6 repelling beads joined by 8 springs

Classical beads a to f move in three dimensions. Each of the springs ab, ae, bc, bd, be, bf, cd, de has the energy r²/2, and each of the 15 pairs of beads adds 1/r², r being their distance. Springs can cross. Enclose the lowest energy E₀.

Bounds are rounded outwards (lower ones down, upper ones up), the best c down, and energies in other dimensions up. Gaps come from the printed bounds.

For any w > 0, 1/r² ≥ m(w) − wr²/2 with m = √(2w), and equality at w = 2/r⁴. Giving each pair a weight w leaves Σ m(w) plus a quadratic form in the positions, with the matrix Ω = L − L(w), where L is the springs' graph Laplacian and L(w) that of the weights. So Ω ⪰ 0 proves E₀ ≥ Σ m(w).

Equal weights. The degrees are 2, 5, 2, 3, 3, 1, and det(λ − L) = λ(λ − 1)(λ − 3)(λ − 6)(λ² − 6λ + 7). Its lowest nonzero root, 1, must cover the eigenvalue 6w of L(w), so w = 0.1666 (rounded down) and E₀ ≥ 8.65.

Paths. There are 8, 7 pairs at graph distances D = 1, 2. Try w = c/D⁴. By Cauchy–Schwarz a pair's r² is at most D times the sum of r² along a shortest path, so it loads each spring there by c/D³, shared equally among such paths. The loads, divided by c, are
bf: 1 + 4/8 = 1.5
ab bc: 1 + (5/2)/8 = 1.3125
bd be: 1 + (3/2)/8 = 1.1875
de: 1 + 1/8 = 1.125
ae cd: 1 + (1/2)/8 = 1.0625
Loads up to 1 keep Ω ⪰ 0, so c ≈ 0.6667. The unrounded c gives m ≈ 1.1547, 0.2887 and E₀ ≥ 11.25. Testing Ω directly allows c = 0.7619, for 12.03.

Free weights. E is convex in the Gram matrix of the beads, so its minimum in 5 dimensions is easy to find, and its unrounded distances give the best w, here rounded down.
pairs | D | r | w | m
ab bc | 1 | 1.320 | 0.657 | 1.1463
ae cd | 1 | 1.193 | 0.985 | 1.4036
bd be | 1 | 1.252 | 0.813 | 1.2751
bf | 1 | 1.368 | 0.571 | 1.0686
de | 1 | 1.219 | 0.906 | 1.3461
ac | 2 | 2.502 | 0.051 | 0.3194
ad ce | 2 | 2.115 | 0.0999 | 0.4470
af cf | 2 | 2.122 | 0.0986 | 0.4441
df ef | 2 | 2.470 | 0.0537 | 0.3277
Ω has the diagonal 0.109, 1.489, 0.109, 0.142, 0.142, 0.124, and exact elimination finds only the positive pivots 0.109, 0.405, 0.003, 0.004, 0.0007. So E₀ ≥ 12.8217. Weights of 14 digits (<0.01 s) give 12.827239, and with the best of 150 descents in 3D,
12.827239 ≤ E₀ ≤ 12.827240.

Relative to the upper bound, the gap is 33% with equal weights, 12% with paths, 6.2% with the best c and under 0.0001% with free weights. The relaxed optimum spans 3 dimensions (numerically), with Σx² = 3.88, 3.87, 0.459 along its principal axes. The best energies found in 1D (17.6491) and in 2D (12.8373) obey the same bound.